Four electrons on a sphere

Four electrons move on a continuous sphere of radius R = 0.5 bohr. In units of R and ħ²/mR², and with angular momenta l, H = Σ½lᵢ² + ΣV over six pairs, with V = 0.5/r along the chord r. E is the lowest level of symmetry ¹F°.

Bounds are rounded outwards (lower ones down, upper ones up). Gaps come from the printed numbers.

Shells l = 0, 1, 2, 3, … have energies 0, 1, 3, 6, … This symmetry first occurs in the configuration s²pd, and has 1, 2, 3, 3, 1, 4, 10, … multiplets at kinetic energies 4, 6, 7, 8, 9, 10, 11, … So r ≤ 2 gives E ≥ 4 + 6 × 0.25 = 5.5.

In Legendre polynomials 1/r = ΣPₖ and r = 4/3 − (4/5)P₁ − (4/21)P₂ − (4/45)P₃ − … By exchange symmetry and angular momentum J, that state and the first of some other symmetries have these numbers of pairs.
pair | J | ⟨1/r⟩ = ⟨P₀⟩ + ⟨P₁⟩ + … | ⟨r⟩ | ¹F° | ³F° | ⁵Fᵉ | ³D°
s², symmetric | 0 | 1 | 4/3 | 1 | 1 | 0 | 0
sp, antisymmetric | 1 | 1 − 1/3 = 2/3 | 8/5 | 3/2 | 3/2 | 2 | 5/2
sp, symmetric | 1 | 1 + 1/3 = 4/3 | 16/15 | 1/2 | 1/2 | 0 | 1/2
sd, antisymmetric | 2 | 1 + 0 − 1/5 = 4/5 | 48/35 | 3/2 | 3/2 | 1 | 0
sd, symmetric | 2 | 1 + 0 + 1/5 = 6/5 | 136/105 | 1/2 | 1/2 | 0 | 0
p², antisymmetric | 1 | 1 + 0 − 1/5 = 4/5 | 48/35 | 0 | 0 | 1 | 3/2
p², symmetric | 2 | 1 + 0 + 1/25 = 26/25 | 232/175 | 0 | 0 | 0 | 3/2
pd, antisymmetric | 2 | 1 + 1/5 − 1/5 − 3/35 = 32/35 | 128/105 | 0 | 0 | 2/3 | 0
pd, antisymmetric | 3 | 1 − 2/5 + 2/35 − 3/245 = 158/245 | 1208/735 | 0 | 1 | 4/3 | 0
pd, symmetric | 3 | 1 + 2/5 + 2/35 + 3/245 = 72/49 | 736/735 | 1 | 0 | 0 | 0
For ¹F°, first order is 4 + 0.5 × (1.0000 + 1.0000 + 0.6667 + 1.2000 + 0.6000 + 1.4694), so E ≤ 6.969. Bazley's V ≥ Π(ΠV⁻¹Π)⁻¹Π, with Π projecting on this configuration, puts 1/⟨r⟩ for ⟨1/r⟩, giving 4 + 0.5 × (0.7500 + 0.9375 + 0.4688 + 1.0938 + 0.3860 + 0.9986) ≈ 6.317, but the untouched levels start at 6, so only that much is proved.

Projecting V + c on all products under a kinetic cut leaves the others above cut − 6c. For example 1/(V + 3.6) ≈ 0.247 − 0.0237P₁ − 0.0192P₂ − 0.0160P₃ − … Against Rayleigh–Ritz there, relative to the Coulomb shift 2.85:
cut | multiplets | c | lower | upper | gap | time
8 | 6 | 0.1 | 6.520 | 6.913 | 14% | 40 ms
11 | 14 | 0.6 | 6.667 | 6.878 | 7.4% | 70 ms
16 | 46 | 1.5 | 6.730 | 6.859 | 4.5% | 0.21 s
22 | 118 | 2.5 | 6.761 | 6.850 | 3.1% | 0.67 s
29 | 260 | 3.6 | 6.780 | 6.845 | 2.3% | 5.4 s (with set-up for all rows)
At the last cut c = 0 would give 6.728. Altogether 6.780 ≤ E ≤ 6.845. In the trial state's main configurations, the projected (and trial) state has weight 0.977 (0.972) in s²pd, 0.009 (0.010) in p³d, 0.007 (0.008) in spd², 0.002 (0.003) in s²df and 0.003 (0.003) in sp²f, and its pairs average P₁ ≈ −0.035 (−0.038), P₂ ≈ −0.035 (−0.038) and P₃ ≈ −0.005 (−0.007).

The same method encloses those other symmetries' lowest levels.
symmetry | first in | first order | lowest level | against E
³F° | s²pd | 4 + 0.5 × (1.0000 + 1.0000 + 0.6667 + 1.2000 + 0.6000 + 0.6449) ≈ 6.556 | [6.430, 6.476] | 0.304 to 0.415 below
⁵Fᵉ | sp²d | 5 + 0.5 × (1.3333 + 0.8000 + 0.8000 + 0.6095 + 0.8599) ≈ 7.201 | [7.1870, 7.1891] | 0.3420 to 0.4091 above
³D° | sp³ | 3 + 0.5 × (1.6667 + 0.6667 + 1.2000 + 1.5600) ≈ 5.547 | [5.414, 5.451] | 1.329 to 1.431 below